Density-matrix bounds for H₂CNNH₂ as it twists about C–N1, (6e, 6o)

The model geometry is C1, with these bond lengths in Å: C–N1 1.26; N1–N2 1.34; C–H1 1.07; C–H2 1.09; N2–H3 1.02; N2–H4 1.01. Angles: N2–N1–C 121°, H1–C–N1 118°, H2–C–N1 124°, H3–N2–N1 118°, H4–N2–N1 113°. Dihedrals: N2–N1–C–H1 175°, H2–C–N1–N2 −4°, H3–N2–N1–C 17°, H4–N2–N1–C 157°. From there the two halves turn rigidly about C–N1, until the dihedral H1–C–N1–N2 is θ = 180°, 160°, 140°, 125°, 110°, 100° and 90°. At each point H is the Coulomb Hamiltonian of 6 electrons in the 6 natural orbitals of a singlet CASSCF/def2-SVP solution, with 9 inner orbitals kept full. This finite model is defined by its integrals in double precision, and its lower bounds say nothing about the continuum.

Orbitals at 180° (main atomic weights):
1: σ(C–N1, N2–H4); N2 2p 29%, N1 2p 21%, H4 1s 19%
2: σ(C–N1, N2–H4); N1 2p 29%, N2 2p 21%, C 2p 18%
3: π(C–N1); C 2p 50%, N1 2p 47%
4: π*(C–N1); C 2p 49%, N1 2p 46%
5: σ*(C–N1); C 2p 24%, C 2s 19%, N1 2p 16%
6: σ*(N2–H4); H4 1s 43%, N2 2p 20%, N2 2s 10%

E(θ) is H's lowest singlet eigenvalue, in millihartree (mEh) from −148.918 hartree. The correlation energy will mean its depth below the restricted Hartree–Fock solution of H that is reached from Φ, the closed-shell determinant of these orbitals with most weight in that state. How do the lower bounds hold up along this path, and do MP2 or coupled cluster fall below them?

Energy bounds are rounded outwards (lower ones down, upper ones up), and MP2, CCSD and CCSD(T) energies towards E. The bounds' gaps, and the percentages that follow, come from the printed numbers.

⟨H⟩ is linear in the one- and two-electron density matrices (the moments), so its minimum under conditions that every state obeys is a lower bound, here certified in interval arithmetic. The minimizing moments are called the optimum. With annihilators a, occupations n = a†a and their total N, ⟨B†B⟩ ≥ 0 for any linear combination B of monomials aa (D), a†a† (Q) or a†a (G). For aaa (T1) or a†aa (T2), the three-electron terms cancel in ⟨B†B + BB†⟩ ≥ 0. The moments are spin-invariant, and obey the sum rules ⟨X(N − 6)⟩ = ⟨XS_z⟩ = 0 for X = 1 or a†a.

Full CI gives the trial state Ψ, which is numerically exact, so the gaps below are the lower bounds' own slack.
θ | natural occupations | weight of Φ | correlation energy | E ≤
180° | 1.98 1.98 1.93 0.07 0.02 0.02 | 0.95 | 82.1 | −82.043
160° | 1.98 1.98 1.93 0.07 0.02 0.02 | 0.95 | 82.4 | −76.208
140° | 1.98 1.98 1.92 0.08 0.02 0.02 | 0.94 | 83.6 | −55.220
125° | 1.98 1.98 1.91 0.09 0.02 0.02 | 0.94 | 85.4 | −30.053
110° | 1.98 1.98 1.88 0.12 0.02 0.02 | 0.92 | 88.5 | 2.063
100° | 1.98 1.98 1.85 0.15 0.02 0.02 | 0.91 | 91.4 | 26.281
90° | 1.98 1.98 1.78 0.22 0.02 0.02 | 0.87 | 95.9 | 51.346

Lower bounds, with each gap as a share of the correlation energy:
θ | DQ | DQG | DQG+T1 | DQG+T1+T2
180° | −226.7 (176%) | −83.968 (2.3%) | −82.635 (0.72%) | −82.071 (0.034%)
160° | −220.2 (175%) | −78.150 (2.4%) | −76.796 (0.71%) | −76.236 (0.034%)
140° | −197.4 (170%) | −57.28 (2.5%) | −55.799 (0.69%) | −55.249 (0.035%)
125° | −169.6 (163%) | −32.28 (2.6%) | −30.618 (0.66%) | −30.082 (0.034%)
110° | −133.2 (153%) | −0.43 (2.8%) | 1.526 (0.61%) | 2.033 (0.034%)
100° | −105.1 (144%) | 23.54 (3.0%) | 25.779 (0.55%) | 26.249 (0.035%)
90° | −73.0 (130%) | 48.30 (3.2%) | 50.921 (0.44%) | 51.311 (0.036%)
mean seconds | 0.07 | 0.1 | 0.2 | 1.5

Next is the DQG optimum, uncertified. An eigenvalue is the least value of a condition's mean square over B with coefficients of norm 1 (– if above −10⁻⁵).
θ | DQG gap | largest difference from Ψ's occupations | T1 eigenvalue | T2 eigenvalue | gap closed by T1
180° | 1.925 | 0.0053 | −0.0024 | −0.0034 | 69%
160° | 1.942 | 0.0054 | −0.0024 | −0.0033 | 70%
140° | 2.06 | 0.0059 | −0.0025 | −0.0036 | 72%
125° | 2.227 | 0.0067 | −0.0027 | −0.0040 | 75%
110° | 2.493 | 0.0079 | −0.0030 | −0.0046 | 78%
100° | 2.741 | 0.0089 | −0.0032 | −0.0050 | 82%
90° | 3.046 | 0.0071 | −0.0029 | −0.0047 | 86%

At 180°, Ψ has the leading weights |222000⟩ 0.947, |220200⟩ 0.030, |211110⟩ 0.0042 (digits are occupations of that point's natural orbitals, in order). The DQG optimum violates T1, for example on orbitals 1, 2 [σ(C–N1, N2–H4)], 5 [σ*(C–N1)] and 6 [σ*(N2–H4)]. Take B₁ = a₅↓a₂↑a₁↑ and B₂ = a₆↓a₂↑a₁↑ (braces are anticommutators).
rounded mean of | Ψ | DQG
{B₁†, B₁} = n₁↑n₂↑n₅↓ + (1−n₁↑)(1−n₂↑)(1−n₅↓) = 1 − n₁↑ − n₂↑ − n₅↓ + n₁↑n₂↑ + n₁↑n₅↓ + n₂↑n₅↓ | 0.0037 | 0.0030
{B₂†, B₂} = n₁↑n₂↑n₆↓ + (1−n₁↑)(1−n₂↑)(1−n₆↓) | 0.0011 | 0.0005
{B₁†, B₂} = [n₁↑n₂↑ − (1−n₁↑)(1−n₂↑)]a†₅↓a₆↓ = −(1 − n₁↑ − n₂↑)a†₅↓a₆↓ | 0.0018 | 0.0017
In the last column the cross term's size exceeds the Cauchy–Schwarz limit √(0.0030×0.0005) = 0.0012. For B = B₁ − 2B₂, ⟨B†B + BB†⟩ = 0.0030 + 4×0.0005 − 4×0.0017 = −0.0018, against 0.0009 in Ψ. Alone, this 2×2 block gives E ≥ −83.964, closing 0.2% of the gap.

That optimum also violates T2, for example on orbitals 2 [σ(C–N1, N2–H4)], 3 [π(C–N1)], 4 [π*(C–N1)] and 5 [σ*(C–N1)]. Take B₁ = a†₄↓a₅↑a₄↑ and B₂ = a†₂↓a₄↑a₃↑.
rounded mean of | Ψ | DQG
{B₁†, B₁} = n₄↑(1−n₄↓)n₅↑ + (1−n₄↑)n₄↓(1−n₅↑) = n₄↓ − n₄↑n₄↓ + n₄↑n₅↑ − n₄↓n₅↑ | 0.00292 | 0.00260
{B₂†, B₂} = (1−n₂↓)n₃↑n₄↑ + n₂↓(1−n₃↑)(1−n₄↑) | 0.00053 | −0.00001
{B₁†, B₂} = −[n₄↑ + (1−n₄↑)]a†₂↓a†₅↑a₄↓a₃↑ = −a†₂↓a†₅↑a₄↓a₃↑ | 0.00061 | 0.00081
The last column's −0.00001 for B₂ is already impossible, and the cross term makes it worse. For B = B₁ − 3B₂, ⟨B†B + BB†⟩ = 0.00260 − 9×0.00001 − 6×0.00081 = −0.00235, against 0.00403 in Ψ. Alone, this 2×2 block gives E ≥ −83.966, closing 0.1% of the gap.

At 90°, where the DQG gap is largest in mEh, Ψ has the leading weights |222000⟩ 0.874, |220200⟩ 0.106, |121101⟩ 0.0051. The DQG optimum violates T1, for example on orbitals 3 [mixed], 4 [π*(C–N1)] and 6 [σ*(C–N1)]. Take B₁ = a₆↓a₄↑a₃↑ and B₂ = a₆↑a₄↑a₃↓.
rounded mean of | Ψ | DQG
{B₁†, B₁} = n₃↑n₄↑n₆↓ + (1−n₃↑)(1−n₄↑)(1−n₆↓) = 1 − n₃↑ − n₄↑ − n₆↓ + n₃↑n₄↑ + n₃↑n₆↓ + n₄↑n₆↓ | 0.0017 | 0.0010
{B₂†, B₂} = n₃↓n₄↑n₆↑ + (1−n₃↓)(1−n₄↑)(1−n₆↑) | 0.0012 | −0.0003
{B₁†, B₂} = [n₄↑ + (1−n₄↑)]a†₃↑a†₆↓a₆↑a₃↓ = a†₃↑a†₆↓a₆↑a₃↓ | 0.0010 | 0.0014
The last column's −0.0003 for B₂ is already impossible, and the cross term makes it worse. For B = B₁ − B₂, ⟨B†B + BB†⟩ = 0.0010 − 0.0003 − 2×0.0014 = −0.0021, against 0.0009 in Ψ. Alone, this 2×2 block gives E ≥ 48.37, closing 2.3% of the gap.

That optimum also violates T2, for example on orbitals 1 [σ(C–N1)], 3 [mixed] and 4 [π*(C–N1)]. Take B₁ = a†₁↑a₄↑a₃↑ and B₂ = a†₁↓a₄↓a₃↑.
rounded mean of | Ψ | DQG
{B₁†, B₁} = (1−n₁↑)n₃↑n₄↑ + n₁↑(1−n₃↑)(1−n₄↑) = n₁↑ − n₁↑n₃↑ − n₁↑n₄↑ + n₃↑n₄↑ | 0.0019 | 0.0007
{B₂†, B₂} = (1−n₁↓)n₃↑n₄↓ + n₁↓(1−n₃↑)(1−n₄↓) | 0.0015 | −0.0001
{B₁†, B₂} = −[n₃↑ + (1−n₃↑)]a†₁↓a†₄↑a₄↓a₁↑ = −a†₁↓a†₄↑a₄↓a₁↑ | −0.0009 | −0.0014
The last column's −0.0001 for B₂ is already impossible, and the cross term makes it worse. For B = B₁ + B₂, ⟨B†B + BB†⟩ = 0.0007 − 0.0001 − 2×0.0014 = −0.0022, against 0.0016 in Ψ. Alone, this 2×2 block gives E ≥ 48.33, closing 1.0% of the gap.

MP2, CCSD (iterated from the CISD amplitudes) and CCSD(T) are floating-point values for the same H, on the restricted Hartree–Fock solution that Φ relaxes to.
θ | HOMO–LUMO gap (hartree) | MP2 | CCSD | CCSD(T)
180° | 0.72 | −61.8 | −81.80 | −81.84
160° | 0.71 | −55.8 | −75.97 | −76.00
140° | 0.68 | −33.8 | −54.97 | −55.00
125° | 0.64 | −7.2 | −29.79 | −29.82
110° | 0.59 | 27.6 | 2.35 | 2.31
100° | 0.54 | 55.0 | 26.61 | 26.55
90° | 0.48 | 86.4 | 51.78 | 51.62
All the values shown lie above the upper bounds, and so above E.

One point's lower bound and another's upper bound enclose E(90°) − E(180°), which the trial energies put at 133.389.
conditions | at least | at most | width over that
DQG | 48.30 − (−82.043) = 130.343 | 51.346 − (−83.968) = 135.314 | 3.7%
DQG+T1 | 50.921 − (−82.043) = 132.964 | 51.346 − (−82.635) = 133.981 | 0.76%
DQG+T1+T2 | 51.311 − (−82.043) = 133.354 | 51.346 − (−82.071) = 133.417 | 0.047%
DQG proves that 180° is the lowest of these points in this orbital space, whereas DQ cannot rule out 160°, 140°, 125°, 110° or 100°.